Bose–Bose mixture on the comb at filling 1/2 + 1/2

Each site of the infinite comb (a backbone of A sites, each with one B site hanging from it) holds any number of bosons a and b, with n = n_a + n_b. An A site (1/2 of all) has 2 backbone bonds and 1 tooth bond, and a B site has 1 tooth bond.
H = −Σ_backbone K_ij − Σ_tooth K_ij + Σ u_i, with K_ij = a_i†a_j + b_i†b_j + h.c. and u = 2n_a(n_a − 1) + 2n_b(n_b − 1) + 2n_a n_b.
Bound e, the lowest energy per site at mean density ⟨n_a⟩ = 1/2 and ⟨n_b⟩ = 1/2.

Bounds and percentage ranges are rounded outwards (lower ends down, upper ends up). Gaps and other percentages come from the printed numbers.

Anderson's bound writes H as a sum of overlapping cluster Hamiltonians h, each at least its lowest level. A chemical potential handles the density: replacing u by v = u + 0.34n shifts e by 0.34. Each h conserves N = Σ n, so small N can be diagonalized (levels at or near the minimum are rounded down, to certified floors). For the tail of large N, h is bounded by a sum of one-site floors, since ±K_ij ≤ n_i + n_j, and minimizing over the composition gives u ≥ (3/2)n² − 2n.
A backbone bond has h = −K₁₂ + (1/3)(v₁ + v₂). On |a, b⟩, |ab, 0⟩ (symmetrized) it is [17/75, −2; −2, 67/75]. For N = 0…4 the lowest levels, with their (N_a, N_b), are 0, −0.887 (1, 0), −1.4676 (1, 1), −1.467 (2, 1), −1.136 (2, 2). For whole n the floor is 0.5n² − (233/150)n ≥ n − 3.16 on each end, so h ≥ N − 6.32, which is at least −1.32 from N = 5 on.
A tooth bond, from A to B, has h = −K₁₂ + (1/3)v₁ + v₂. On |0, ab⟩, |b, a⟩, |a, b⟩, |ab, 0⟩ it is [2.68, −1, −1, 0; −1, 34/75, 0, −1; −1, 0, 34/75, −1; 0, −1, −1, 67/75]. For N = 0…4 the lowest levels, with their (N_a, N_b), are 0, −0.78 (1, 0), −1.0874 (1, 1), −0.549 (2, 1), 0.519 (2, 2). For whole n the floor is 0.5n² − (233/150)n ≥ 2n − 466/75 on A and 1.5n² − 2.66n ≥ 2n − 3.32 on B, so h ≥ 2N − 143/15, which is at least 0.4666 from N = 5 on.
So e ≥ −0.34 + 1/2 × (−1.4676) + 1/2 × (−1.0874) ≥ −1.618.

For the star of bonds around an A site, let h be 0.71u − 0.02n at the centre, plus the mean of 0.29u + 0.1n − K over its 2 backbone neighbours, plus u + 0.08n − K for its tooth neighbour. For N = 0…7 the lowest levels, with their (N_a, N_b), are 0, −1.201 (1, 0), −1.98 (1, 1), −2.349 (2, 1), −2.5841 (2, 2), −2.581 (3, 2), −2.448 (3, 3), −2.074 (4, 3), and none is below −1.570 from there to N = 11. For whole n the floor is 1.065n² − 3.44n ≥ 1.2n − 5.02 on the centre, 0.2175n² − 0.74n ≥ 1.2n − 4.28 on each of 2 tips and 1.5n² − 2.92n ≥ 1.2n − 2.62 on one tip, so h ≥ 1.2N − 16.2, which is at least −1.8 from N = 12 on. The stars add up to H with u replaced by u + 0.08n, so e ≥ −0.08 + 1/2 × (−2.5841) ≥ −1.373.

Trial states bound e from above. The best Gutzwiller product of one-site states that was found has probabilities P(0), P(1), … ≈ 0.176, 0.489, 0.280, 0.051, 0.004, <0.001, … with |⟨a⟩| = 0.74 and |⟨b⟩| = 0.74 on A, and 0.321, 0.580, 0.096, 0.003, <0.001, … with |⟨a⟩| = 0.56 and |⟨b⟩| = 0.56 on B. From its unrounded amplitudes, on-site energy 0.762 and hopping −1.9098 give e ≤ −1.147. Products of clusters of 2 sites, holding all the tooth bonds, give −1.192. Matrix-product states of bond dimension 2, 4 and 8 give −1.225, −1.254 and −1.261.

In the table, a cluster's bonds first have equal weights within a class, each with its share of its ends. Then each u, n_a, n_b and bond gets its own weight. The chemical potential is optimized for every entry. Sectors up to the listed N (lower for a row's smaller clusters) are certified one by one, on symmetric states, which hold the lowest level by Perron–Frobenius. An asterisk means that the tail's floor is reached, so a higher N could do better. Gaps from the reweighted bounds to −1.261 are relative to T = 1.94, the size of the hopping energy in the matrix-product state.
clusters | sites | N ≤ | states in the largest sector | e ≥ (equal) | e ≥ (reweighted) | gap | seconds
bonds | 2, 2 | 18 | 100 | −1.618 | −1.578* | 16% | 4
pairs of adjacent bonds of one class + tooth bonds | 3, 2 | 16 | 1025 | −1.564 | −1.503* | 12% | 9
stars | 4 | 13 | 5200 | −1.373 | −1.372 | 5.7% | 8
sections 2 sites long | 4 | 10 | 1568 | −1.425 | −1.425 | 8.5% | 4

For the stars, leaving the weights of n or of u unoptimized gives −1.372 or −1.372. With all weights free, also making equivalent sites agree on every P(n) up to n = 4 adds nothing visible. At the reweighted optimum (−1.372) the 4-site cluster has N = 4 and 5 with weights 0.56 and 0.44. Thus −1.372 ≤ e ≤ −1.261, and the Gutzwiller bound is too high by 5.8% to 12% of T.

With the hopping scaled by s, using reweighted sections 2 sites long:
s | e ≥ | Gutzwiller e ≤
1/4 | −0.147 | −0.025
1/2 | −0.488 | −0.296
3/4 | −0.930 | −0.691
5/4 | −1.951 | −1.640
3/2 | −2.497 | −2.157
2 | −3.624 | −3.237
As e is concave in s, the true hopping energy at s = 1 is at least (−3.624 + 1.261)/1 = −2.363 and at most (−1.261 + 0.488)/0.5 = −1.546.